Lowest level of a polyomino of 19 squares with free, repulsive and attractive walls

· A · · · ·
· B C D · ·
E F G H · ·
I J K L M N
O P Q R · ·
· S · · · ·

In the union of these 19 unit squares, a particle has the energy ∫|∇ψ|² + ∮αψ², so that ∂ψ/∂n + αψ = 0 on the boundary. Here α = −1 along the left of S; α = 3 along the right of A; and α = 0 (free, or Neumann) on every other wall. Bound the lowest eigenvalue λ, in the continuum, and decide its sign. Where is the coarse lower bound's slack?

Bounds are rounded outwards (lower ones down, upper ones up). Gaps come from the printed numbers.

A constant ψ gives λ ≤ (3×1 − 1×1)/19 = 2/19. Along a straight run of squares, the energy per unit probability is at least the lowest level of an interval with the same length and end coefficients.

direction | runs | length | α at the ends | level ≥
along x | A | 1 | 0, 3 | 1.421
along x | BCD | 3 | 0, 0 | 0
along x | EFGH, OPQR | 4 | 0, 0 | 0
along x | IJKLMN | 6 | 0, 0 | 0
along x | S | 1 | −1, 0 | −1.440
along y | ABFJPS | 6 | 0, 0 | 0
along y | CGKQ, DHLR | 4 | 0, 0 | 0
along y | EIO | 3 | 0, 0 | 0
along y | M, N | 1 | 0, 0 | 0

No square's two runs are cheaper than S's, so slicing gives λ ≥ −1.44.

From above, try a piecewise bilinear ψ with these corner values:

 ·  0  0  ·  ·  ·  ·
 ·  1  1  1  1  ·  ·
 2  2  1  1  1  ·  ·
 3  3  2  2  2  1  1
 5  4  4  3  2  1  1
 5 10  7  3  2  ·  ·
 · 20 11  ·  ·  ·  ·

Summed over A to S, ∫|∇ψ|² = (6 + 4 + 0 + 0 + 6 + 12 + 6 + 6 + 16 + 16 + 16 + 4 + 6 + 0 + 114 + 144 + 60 + 6 + 546)/6 = 484/3 and ∫ψ² = (12 + 58 + 36 + 36 + 228 + 150 + 84 + 84 + 514 + 388 + 280 + 184 + 84 + 36 + 1344 + 1476 + 678 + 228 + 5448)/36 = 2837/9. The integral of ψ² is 700/3 where α = −1 and 1/3 where α = 3. So λ ≤ −639/2837 ≤ −0.2252.

Hersch's method gives each shared edge its own number p, and adds p∫ψ² over that edge to the energy on one side and −p∫ψ² on the other, which changes nothing in total. Each square then separates into intervals with these Robin coefficients at their ends (α at walls), and λ is at least the lowest square's level. The table gives each interval's two coefficients and its ground state, with rounded constants and coordinates measured within the square, and adds up the exact levels, each rounded down.

square | x ends: ground state | y ends: ground state | level ≥
A | (0, 3): cos(1.19x) | (−1.22, 0): cosh(1.38(1−y)) | 1.421 − 1.915 = −0.494
B | (0, −0.07): cosh(0.268x) | (−0.77, 1.22): sinh(0.654(1−y) + 0.60) | −0.072 − 0.428 = −0.500
C | (0.07, 0.08): cos(0.385x − 0.18) | (−0.54, 0): cosh(0.808(1−y)) | 0.148 − 0.653 = −0.505
D | (−0.08, 0): cosh(0.287(1−x)) | (−0.37, 0): cosh(0.648(1−y)) | −0.083 − 0.421 = −0.504
E | (0, 0.26): cos(0.489x) | (−0.6, 0): cosh(0.861(1−y)) | 0.238 − 0.742 = −0.504
F | (−0.26, 0.2): cosh(0.338(1−x) + 0.68) | (−0.66, 0.77): sinh(0.620(1−y) + 1.1) | −0.115 − 0.385 = −0.500
G | (−0.2, 0.26): sin(0.0886(1−x) + 0.33) | (−0.67, 0.54): cosh(0.716(1−y) + 0.98) | 0.007 − 0.514 = −0.507
H | (−0.26, 0): cosh(0.533(1−x)) | (−0.43, 0.37): cosh(0.473(1−y) + 1.1) | −0.285 − 0.224 = −0.509
I | (0, 0.07): cos(0.262x) | (−0.72, 0.6): cosh(0.758(1−y) + 1.1) | 0.068 − 0.575 = −0.507
J | (−0.07, 0.18): cos(0.306x + 0.22) | (−0.75, 0.66): cosh(0.776(1−y) + 1.3) | 0.093 − 0.603 = −0.510
K | (−0.18, 0.57): cos(0.504x + 0.34) | (−0.83, 0.67): cosh(0.869(1−y) + 1.0) | 0.253 − 0.755 = −0.502
L | (−0.57, 0.63): sinh(0.542(1−x) + 1.3) | (−0.45, 0.43): cosh(0.464(1−y) + 1.6) | −0.294 − 0.215 = −0.509
M | (−0.63, 0.43): cosh(0.709(1−x) + 0.70) | (0, 0): 1 | −0.504
N | (−0.43, 0): cosh(0.707(1−x)) | (0, 0): 1 | −0.500
O | (0, −0.81): cosh(1.04x) | (0, 0.72): cos(0.759y) | −1.084 + 0.576 = −0.508
P | (0.81, 1.02): cos(1.26x − 0.57) | (−1.39, 0.75): cosh(1.44(1−y) + 0.58) | 1.575 − 2.074 = −0.499
Q | (−1.02, 0.7): cosh(1.07(1−x) + 0.78) | (0, 0.83): cos(0.802y) | −1.149 + 0.643 = −0.506
R | (−0.7, 0): cosh(0.948(1−x)) | (0, 0.45): cos(0.624y) | −0.898 + 0.389 = −0.509
S | (−1, 0): cosh(1.20(1−x)) | (0, 1.39): cos(0.964y) | −1.440 + 0.929 = −0.511

Hence λ ≥ −0.511, set by S. Subdividing tightens this. Each row below uses the optimal p on its grid for the lower bound, and Rayleigh–Ritz with piecewise biquadratic functions for the upper one. The best trial state's kinetic energy is 0.901. Graded parts grow as 1:3:5:… from both ends.

parts per side | numbers p | functions | lower | upper | gap/kinetic energy | time
1 | 26 | 101 | −0.508 | −0.420 | 9.8% | 10 ms
2 equal | 128 | 353 | −0.484 | −0.435 | 5.4% | 20 ms
4 graded | 560 | 1313 | −0.457 | −0.443 | 1.6% | 60 ms
8 graded | 2336 | 5057 | −0.4488 | −0.4453 | 0.39% | 0.2 s
16 graded | 9536 | 19841 | −0.44651 | −0.44561 | 0.10% | 1.2 s

The attraction pulls λ below zero, which the bilinear trial state is the first to prove.

With undivided squares, the best p makes all 19 levels equal, and their Lagrange multipliers act as probabilities. On the best trial state the 19 inequalities have a total slack of −0.44561 − (−0.508) ≈ 0.062. The shares, uncertified, are:

square | multiplier | trial probability | slack
S | 73.0% | 70.2% | 31.7%
P | 11.2% | 11.4% | 29.0%
O | 5.1% | 6.8% | 28.4%
Q | 3.4% | 3.3% | 8.4%
I | 1.8% | 2.0% | 0.5%
J | 1.5% | 1.9% | 0.3%
K | 1.0% | 1.0% | 0.8%
R | 0.8% | 0.8% | 0.1%
E | 0.6% | 0.7% | 0.1%
the other ten together | 1.6% | 1.9% | 0.7%